A sum of squares for seven Pauli strings on two qubits

Each site has a spin ½ with Pauli matrices X, Y, Z, and a string is a product of these. Enclose the lowest eigenvalue E₀ of
  (a) H = X₁ − Z₁ − Z₂ + Z₁X₂ + Y₁X₂ + X₁Z₂ + Z₁Z₂
  (b) H = −3X₁ + 3Z₁ + Z₂ − 3Z₁X₂ + Y₁X₂ − 2X₁Z₂ − Z₁Z₂
  (c) H = −2X₁ − Z₁ + Z₂ + 2Z₁X₂ + Y₁X₂ − 2X₁Z₂ − 2Z₁Z₂

Bounds are rounded outwards (lower ones down, upper ones up). Unless stated otherwise, percentages come from the rounded numbers as printed.

(a) Giving each term its own lowest eigenvalue, E₀ ≥ −7. The aim is to write the energy as a constant plus squares A†A, whose means cannot be negative. In A†A, two strings with real coefficients leave a cross term only if they commute, and a relative factor i reverses that. Take
  A₁ = (6 − 4i)X₁ + (−9 − 4i)Y₁X₂ + 10iZ₁X₂
    A₁†A₁ = 249 + 120Z₁X₂ + 120Y₁X₂ + 180X₁
  A₂ = 4X₁ + 3Z₂ − 2X₁Z₂ + 2iY₁ − 2iY₁Z₂
    A₂†A₂ = 37 + 24X₁Z₂ − 24Z₂ − 24Z₁ + 24Z₁Z₂ − 12X₁
Let W = A₁†A₁ + 5A₂†A₂, and compare it with the energy term by term:
operator | coefficient in W | in 120H
X₁ | 180 + 5·(−12) = 120 | 120
Z₁ | 5·(−24) = −120 | −120
Z₂ | 5·(−24) = −120 | −120
Z₁X₂ | 120 | 120
Y₁X₂ | 120 | 120
X₁Z₂ | 5·24 = 120 | 120
Z₁Z₂ | 5·24 = 120 | 120
1 | 249 + 5·37 = 434 | 0
So 120H = W − 434. As ⟨W⟩ ≥ 0, E₀ ≥ −217/60 ≥ −3.6167.

For an upper bound, take the state (unnormalized, with Z = 1 on ↑):
  7|↑↑⟩ + (−3 − 3i)|↑↓⟩ + (−7 + i)|↓↑⟩ + (−1 − i)|↓↓⟩ on sites 1 and 2, with ⟨X₁⟩ = −86/119, ⟨Z₁⟩ = 15/119, ⟨Z₂⟩ = 79/119, ⟨X₁Z₂⟩ = −110/119, ⟨Y₁X₂⟩ = −62/119, ⟨Z₁X₂⟩ = −54/119, ⟨Z₁Z₂⟩ = −1/7
This gives ⟨H⟩ = −86/119 − 15/119 − 79/119 − 54/119 − 62/119 − 110/119 − 1/7 = −423/119 ≤ −3.5546.

Hence −3.6167 ≤ E₀ ≤ −3.5546, a gap of 1.7% of the trial energy's depth below the spectrum's mean (at 0). Numerically (uncertified) E₀ ≈ −3.5576, so the lower bound has 95% of the slack. Of the unrounded lower bound's slack in the ground state, in shares rounded to add up, the squares in turn hold 24%, 76%.

(b) Term by term, E₀ ≥ −14. Take
  A₁ = 6 − 3X₁ + 2Z₂ − 6Z₁X₂ + 2Y₁X₂
    A₁² = 89 − 36X₁ + 24Z₂ − 72Z₁X₂ + 24Y₁X₂ − 12X₁Z₂
  A₂ = X₂ + 2iX₁Y₂ + iZ₁Y₂ + 2Y₁Y₂
    A₂†A₂ = 10 − 4X₁Z₂ − 2Z₁Z₂ + 8Z₁ − 4X₁
Let W = A₁² + 9A₂†A₂:
operator | in W | in 24H
X₁ | −36 + 9·(−4) = −72 | −72
Z₁ | 9·8 = 72 | 72
Z₂ | 24 | 24
Z₁X₂ | −72 | −72
Y₁X₂ | 24 | 24
X₁Z₂ | −12 + 9·(−4) = −48 | −48
Z₁Z₂ | 9·(−2) = −18 | −24
1 | 89 + 9·10 = 179 | 0
So 24H = W − 179 − 6Z₁Z₂. As ⟨W⟩ ≥ 0 and no string's mean exceeds 1 in size, E₀ ≥ (−179 − 6)/24 = −185/24 ≥ −7.7084.

For an upper bound, take the state:
  2|↑↑⟩ + 4|↓↑⟩ − 5|↓↓⟩ on sites 1 and 2, with ⟨X₁⟩ = ⟨X₁Z₂⟩ = 16/45, ⟨Z₁⟩ = −37/45, ⟨Z₂⟩ = −1/9, ⟨Y₁X₂⟩ = 0, ⟨Z₁X₂⟩ = 8/9, ⟨Z₁Z₂⟩ = 13/45
This gives ⟨H⟩ = −3·(16/45) + 3·(−37/45) − 1/9 − 3·(8/9) − 2·(16/45) − 13/45 = −329/45 ≤ −7.3111.

Hence −7.7084 ≤ E₀ ≤ −7.3111, a gap of 5.4% of the trial energy's depth below the spectrum's mean (at 0). Numerically E₀ ≈ −7.4116, so the lower bound has 75% of the slack. The squares hold 32%, 11%, and the leftover terms 57%.

(c) Term by term, E₀ ≥ −11. Take
  A₁ = Z₂ − 3X₂ − 10Y₁ − 5iZ₁ − 8iX₁X₂ + 4iX₁Z₂ + 2Y₁Y₂
    A₁†A₁ = 219 − 40Y₂ − 20Y₁Z₂ − 80Z₁Z₂ + 12X₁Y₂ − 100X₁ + 60Y₁X₂ + 160Z₁X₂
  A₂ = 8Z₁X₂ − 3X₂ − 2Y₁ + 3iY₂ − iY₁X₂ − 2iZ₁Y₂ − X₁Y₂ − 7Y₁Y₂
    A₂†A₂ = 141 − 60Z₁ − 60Z₁Z₂ − 44X₁ + 64Z₂ + 16Y₁Z₂ − 116X₁Z₂ + 12Y₁X₂ + 4Y₁ − 8X₁Y₂ + 28Y₂
Let W = 3A₁†A₁ + 4A₂†A₂:
operator | in W | in 240H
X₁ | 3·(−100) + 4·(−44) = −476 | −480
Z₁ | 4·(−60) = −240 | −240
Z₂ | 4·64 = 256 | 240
Z₁X₂ | 3·160 = 480 | 480
Y₁X₂ | 3·60 + 4·12 = 228 | 240
X₁Z₂ | 4·(−116) = −464 | −480
Z₁Z₂ | 3·(−80) + 4·(−60) = −480 | −480
Y₂ | 3·(−40) + 4·28 = −8 | 0
Y₁Z₂ | 3·(−20) + 4·16 = 4 | 0
X₁Y₂ | 3·12 + 4·(−8) = 4 | 0
Y₁ | 4·4 = 16 | 0
1 | 3·219 + 4·141 = 1221 | 0
So 240H = W − 1221 − 4X₁ − 16Z₂ + 12Y₁X₂ − 16X₁Z₂ + 8Y₂ − 4Y₁Z₂ − 4X₁Y₂ − 16Y₁. Thus E₀ ≥ (−1221 − 4 − 16 − 12 − 16 − 8 − 4 − 4 − 16)/240 = −1301/240 ≥ −5.4209.

For an upper bound, take the state:
  6|↑↑⟩ + (−2 + i)|↑↓⟩ + 3|↓↑⟩ + (2 − 2i)|↓↓⟩ on sites 1 and 2, with ⟨X₁⟩ = ⟨Z₁⟩ = 12/29, ⟨Z₂⟩ = 16/29, ⟨X₁Z₂⟩ = 24/29, ⟨Y₁X₂⟩ = −15/29, ⟨Z₁X₂⟩ = −18/29, ⟨Z₁Z₂⟩ = 15/29
This gives ⟨H⟩ = −2·(12/29) − 12/29 + 16/29 + 2·(−18/29) − 15/29 − 2·(24/29) − 2·(15/29) = −149/29 ≤ −5.1379.

Hence −5.4209 ≤ E₀ ≤ −5.1379, a gap of 5.5% of the trial energy's depth below the spectrum's mean (at 0). Numerically E₀ ≈ −5.1705, so the lower bound has 88% of the slack. The squares hold 9%, 6%, and the leftover terms 85%.